Weighted cluster bounds for the extended Hubbard model of poly(1,3-cyclobutadienylene vinylene)

An infinite chain of C6H4 units is modelled by one π orbital on each of the sites A, B, C, D, E, F (carbon). Each cell's bonds, with the far end's cell offset in brackets, are of three types:
  α: E–F, with t = 2.6
  β: A–B, A–D, B–C, C–D, with t = 2.4
  γ: C–E, F–A(1), with t = 2.2
Coordination numbers are 3 for A and C, and 2 for B, D, E and F.

  H = Σ_bonds [−t T_ij + V q_i q_j] + Σ_sites (U/2) q_i²,

with T_ij = Σ_σ (c†_iσ c_jσ + h.c.) and q_i = n_i − 1. Here V = 3 and U = 10. Energies are in eV. There is n = 1 electron per site, and e is the ground-state energy per site. How well do clusters of 2 to 8 sites bound e from below?

Bounds are rounded outwards (lower ones down, upper ones up), and levels are rounded down unless marked “about”. Gaps and percentages come from the printed numbers.

Single bonds. Sharing each site's terms equally among its bonds writes H as a sum of two-site operators h.
  α, 1 per cell (1 = E, 2 = F): h = −2.6 T_12 + 3 q_1 q_2 + 2.5(q_1² + q_2²). With N = 0 to 4 electrons the lowest levels are 8, −0.1, 1 − 0.2√701 ≥ −4.2953, −0.1 and 8.
  β, 4 per cell (1 = A, 2 = B): h = −2.4 T_12 + 3 q_1 q_2 + (5/3) q_1² + 2.5 q_2². The levels are 43/6, −0.3526, −4.2520, −0.3526 and 43/6.
  γ, 2 per cell (1 = C, 2 = E): h = −2.2 T_12 + 3 q_1 q_2 + (5/3) q_1² + 2.5 q_2². The levels are 43/6, −0.1558, −3.8552, −0.1558 and 43/6.
The minima add, so e ≥ [−4.2953 + 4 × (−4.252) + 2 × (−3.8552)]/6 ≥ −4.8357.

Upper bounds come from trial states. Uncorrelated sites, filled at random so as to minimize just the on-site terms, have energy 0. A Hartree–Fock state in a doubled cell (local spins up to 0.39, hardly any net spin) gives e ≤ −1.4844. Matrix-product states of bond dimension 16, 40 and 100 give e ≤ −1.6537, −1.6615 and −1.6621. A gap is the distance from a lower bound to −1.6621, relative to the energy 1.6621 gained over the uncorrelated sites.

Anderson's clusters. Averaging a ground state over the lattice's symmetries keeps its energy and gives equivalent terms equal means. The equivalent sites are A ~ C, B ~ D and E ~ F. So if a cluster operator h has the same total coefficient, for each type of term, as one cell of H, then 6e = ⟨h⟩, which is at least the lowest level λ of h over all sectors of particle number and Sᶻ. Particle–hole symmetry makes a chemical potential unnecessary. A cluster's means refer to the lowest state of h, or to a mixture if there are several. Several clusters (I, II, …) may share h, and then their λ add. In equal sharing, each of them counts once for every symmetric copy that it has per cell. The table gives the lower bound on e when each total is shared equally, and when the shares are optimized. Sites are named by position, so B1 is site B of cell 1.
row | sites | shape | bonds | largest sector | equal weights | optimized | gap | seconds
(a) | C0 E0 F0; A0 B0 D0 | path; path | 1α 1γ; 2β | 9 | −3.1012 | −2.8496 | 71% | 0.1
(b) | C0 E0 F0; A0 B0 C0 | path; path | 1α 1γ; 2β | 9 | −3.0150 | −2.7612 | 66% | 0.1
(c) | B0 C0 E0 F0 | path | 1α 1β 1γ | 36 | −3.2595 | −3.2431 | 95% | <0.1
(d) | B0 C0 D0 E0 F0 | tree | 1α 2β 1γ | 100 | −2.2317 | −2.2050 | 33% | <0.1
(e) | A0 B0 C0 D0 E0 F0 | 4-ring, two dangling sites | 1α 4β 1γ | 400 | −2.0881 | −1.7839 | 7.3% | 0.4
(f) | E0 F0 A1 B1 C1 D1 E1 | 4-ring, three dangling sites | 1α 4β 2γ | 1225 | −1.9696 | −1.7641 | 6.1% | 0.8
(g) | E0 F0 A1 B1 C1 D1 E1 F1 | 4-ring, four dangling sites | 2α 4β 2γ | 4900 | −1.8090 | −1.7308 | 4.1% | 3
With equal weights (c) loses to some smaller cluster. Optimized, (e) with 6 sites beats every equal-weight row.

Number the sites as listed, from 1. Row (a) has bonds α 23, γ 12 in I and β 12 13 in II. Its optimized weights round to
  h on I = −2.6 T_23 − 4.4 T_12 + 2.21 q_1² + 9.74 q_2² + 0.26 q_3² + 3 q_2 q_3 + 6 q_1 q_2.
  h on II = −9.6(T_12 + T_13)/2 + 7.79 q_1² + 10(q_2² + q_3²)/2 + 12(q_1 q_2 + q_1 q_3)/2.
With 0, 1, 2, … electrons the lowest levels are about 21.21, 0.53, −7.360, −7.358, −7.360, 0.53, 21.21 on I; 29.79, 6.31, −7.10, −9.739, −7.10, 6.31, 29.79 on II. The proved minima give e ≥ [−7.3597 − 9.7390]/6 ≥ −2.8498. A separate certificate, not shown, has less rounded coefficients, and its own minima over all particle numbers give −2.8496.

Row (d) has bonds α 45, β 12 23, γ 24. Its optimized weights round to
  h = −2.6 T_45 − 9.6(T_12 + T_23)/2 − 4.4 T_24 + 10 q_2² + 10(q_1² + q_3²)/2 + 10.19 q_4² − 0.19 q_5² + 3 q_4 q_5 + 12(q_1 q_2 + q_2 q_3)/2 + 6 q_2 q_4.
The levels are about 51.00, 19.22, −0.11, −8.31, −11.43, −13.229, −11.43, −8.31, −0.11, 19.22, 51.00. The proved minimum gives e ≥ −13.2295/6 ≥ −2.2050.

Row (e) has bonds α 56, β 12 14 23 34, γ 35. Its optimized weights round to
  h = −2.6 T_56 − 3.57(T_12 + T_14)/2 − 6.03(T_23 + T_34)/2 − 4.4 T_35 − 0.6 q_1² + 10.6 q_3² + 10(q_2² + q_4²)/2 + 10.08 q_5² − 0.08 q_6² + 3 q_5 q_6 − 0.18(q_1 q_2 + q_1 q_4)/2 + 12.18(q_2 q_3 + q_3 q_4)/2 + 6 q_3 q_5.
The levels are about 51.00, 19.70, 1.84, −4.90, −8.75, −10.701, −10.704, −10.701, −8.75, −4.90, 1.84, 19.70, 51.00. The proved minimum gives e ≥ −10.7037/6 ≥ −1.7840. A separate certificate with less rounded coefficients gives −1.7839.

Row (g) has bonds α 12 78, β 34 36 45 56, γ 23 57. In its certificate, h is the sum over rows of the coefficient times the average of the operators.
operators | equal share | mean at equal shares (uncertified) | optimized coefficient, rounded
q_i² on E and F, total 10:
  q_1², q_8² | 1/2 | 0.17 | −0.96
  q_2², q_7² | 1/2 | 0.31 | 10.96
The terms that leave no choice add −2.6(T_12 + T_78)/2 − 9.6(T_34 + T_36 + T_45 + T_56)/4 − 4.4(T_23 + T_57)/2 + 10(q_3² + q_5²)/2 + 10(q_4² + q_6²)/2 + 3(q_1 q_2 + q_7 q_8)/2 + 12(q_3 q_4 + q_3 q_6 + q_4 q_5 + q_5 q_6)/4 + 6(q_2 q_3 + q_5 q_7)/2.
The levels are about 51.00, 33.06, 17.53, 6.99, −1.49, −6.40, −9.74, −10.363, −10.384, −10.363, −9.74, −6.40, −1.49, 6.99, 17.53, 33.06, 51.00. The proved minimum gives e ≥ −10.3845/6 ≥ −1.7308. Equal weights let ⟨q_2²⟩ exceed ⟨q_1²⟩ by 0.14, and the optimum brings both to about 0.28.

Reweighting (g) gains 0.0782, or 53% of its gap at equal weights.

The gap 0.0687 of (g) splits among the terms of H by the difference of their uncertified means:
term | coefficient per site | mean in the bound | in the best trial state | part of the gap
T_ij on α bonds | −13/30 | 1.45216 | 1.36034 | 0.0398
T_ij on β bonds | −1.6 | 0.83368 | 0.83282 | 0.0014
T_ij on γ bonds | −11/15 | 0.89322 | 0.76993 | 0.0904
q_i² on A and C | 5/3 | 0.27484 | 0.24867 | −0.0436
q_i² on B and D | 5/3 | 0.19084 | 0.17976 | −0.0185
q_i² on E and F | 5/3 | 0.27900 | 0.26151 | −0.0292
q_i q_j on α bonds | 0.5 | −0.19301 | −0.17051 | 0.0113
q_i q_j on β bonds | 2 | −0.08197 | −0.07998 | 0.0040
q_i q_j on γ bonds | 1 | −0.09325 | −0.08018 | 0.0131

Result: −1.7308 ≤ e ≤ −1.6621 eV, a gap of 4.1%. The lower bound comes from row (g), as worked above. The best mean-field energy found, −1.4844, is too high by 0.1777 to 0.2464.